Bound states of a waveguide junction with four leads

↑ · A · · ↑
B C D E F G
· H I J · ↓
· K L · · ·
M N · · · ·
↓ · · · · ·

A to N are unit squares. Each arrow continues its row or column to infinity. With hard walls, bound the eigenvalues λₙ of −∇² below the continuum.

Bounds are rounded outwards (lower ones down, upper ones up). Gaps and binding energies come from the printed numbers.

The leads are 1 wide, so the continuum's edge is π² = 9.869604. Cutting off the leads and separating these pieces, with Neumann conditions on all sides that aren't entirely wall, can only lower any level that lies below the edge:

piece | size | hard on | levels/π²
A | 1×1 | left, right, top | too high: 1 + (1/2)² = 5/4
BCDE | 4×1 | left | (1/8)² + 0 = 1/64; (3/8)² + 0 = 9/64; (5/8)² + 0 = 25/64; (7/8)² + 0 = 49/64; too high: (1/8)² + 1 = 65/64
F | 1×1 | bottom, top | too high: 0 + 1 = 1
G | 1×1 | right | (1/2)² + 0 = 1/4; too high: (1/2)² + 1 = 5/4
HIJ | 3×1 | left, right | (1/3)² + 0 = 1/9; (2/3)² + 0 = 4/9; too high: 1 + 0 = 1
KL, MN | 2×1 | left, right | (1/2)² + 0 = 1/4; too high: 1 + 0 = 1

With nine values below 1, at most nine levels lie there. Hard walls around CDHIKL (2×3, with 13/36 and 25/36) prove at least two.

Cut each lead off. A hard wall at the cut raises the levels. A Robin wall with the coefficient κ = √(t − ε), where t is that lead's threshold, can only lower any level that lies below the energy ε. With ε at the edge, finite elements (Lehmann–Goerisch from below, Ritz from above) bracket the count:

lead kept, in widths | Robin levels ≥ | hard levels ≤ | count | time
0 | 2.496, 5.054, 6.121, 6.280, 7.658, 8.425, 9.190, 10.17 | 2.502, 5.063, 6.413, 8.642, 9.613, 10.33 | 5 to 7 | 0.8 s
1/2 | 2.499, 5.059, 6.337, 7.571, 8.176, 8.910, 9.307, 10.15 | 2.500, 5.061, 6.359, 8.373, 8.528, 9.453, 9.745, 10.71 | 7 | 0.9 s
3/2 | 2.499, 5.059, 6.347, 7.905, 8.290, 9.082, 9.388, 10.09 | 2.500, 5.061, 6.349, 7.958, 8.314, 9.172, 9.479, 10.32 | 7 | 1.0 s

Putting ε at each level gives the lower bounds below, and trial tails that decay at the rate κ give the upper ones. Binding is the edge minus the upper bound.

n | κ | lower | upper | binding/edge | gap/binding
1 | 2.714 | 2.49957 | 2.49959 | 74.7% | 0.00027%
2 | 2.192 | 5.06002 | 5.06007 | 48.7% | 0.0010%
3 | 1.876 | 6.34792 | 6.34801 | 35.7% | 0.0026%
4 | 1.392 | 7.93052 | 7.93081 | 19.6% | 0.015%
5 | 1.251 | 8.30181 | 8.30233 | 15.9% | 0.033%
6 | 0.8634 | 9.12356 | 9.12388 | 7.56% | 0.043%
7 | 0.6657 | 9.42586 | 9.42629 | 4.49% | 0.097%

So exactly seven levels lie below the edge. The maps give the trial probabilities in percent (uncertified), with the sign of ψ, or ± where both signs matter.

n = 1, with under 1% in the leads:
 ·  ·  1  ·  ·  ·
<1  8 21  6 <1 <1
 · 16 33  6  ·  ·
 ·  4  5  ·  ·  ·
<1 <1  ·  ·  ·  ·

n = 2, with under 1% in the leads:
  ·   ·  −1   ·   ·   ·
 <1  <1 −16 −16  −1  <1
  · +14 ±10  −8   ·   ·
  · +20 +13   ·   ·   ·
 <1  +1   ·   ·   ·   ·

n = 3, with under 1% in the leads (rounding makes the sum 99%):
  ·   ·  <1   ·   ·   ·
 +4 +30 ±10 −10  −1  <1
  · +10  ±9 −11   ·   ·
  ·  −6  −7   ·   ·   ·
 <1  −1   ·   ·   ·   ·

n = 4, with 22% in the leads (rounding makes the sum 99%):
  ·   ·  <1   ·   ·   ·
 <1  +1  <1  +1 +17 +57
  ·  <1  −1  <1   ·   ·
  ·  <1  <1   ·   ·   ·
 <1  <1   ·   ·   ·   ·

n = 5, with 7% in the leads:
  ·   ·  +2   ·   ·   ·
 +1  +2  +6  +2  <1  −1
  ·  −1  −9  −1   ·   ·
  · +14  ±1   ·   ·   ·
+23 +30   ·   ·   ·   ·

n = 6, with 20% in the leads:
  ·   ·  −3   ·   ·   ·
+32 +13 −12  +8  +2  −1
  ·  ±1  ±2  +6   ·   ·
  ·  <1  <1   ·   ·   ·
 <1  <1   ·   ·   ·   ·

n = 7, with 18% in the leads:
  ·   ·  −4   ·   ·   ·
 <1  ±1 −11  −6  −1  <1
  ·  ±2 +14  +3   ·   ·
  · −12  −3   ·   ·   ·
+20  +5   ·   ·   ·   ·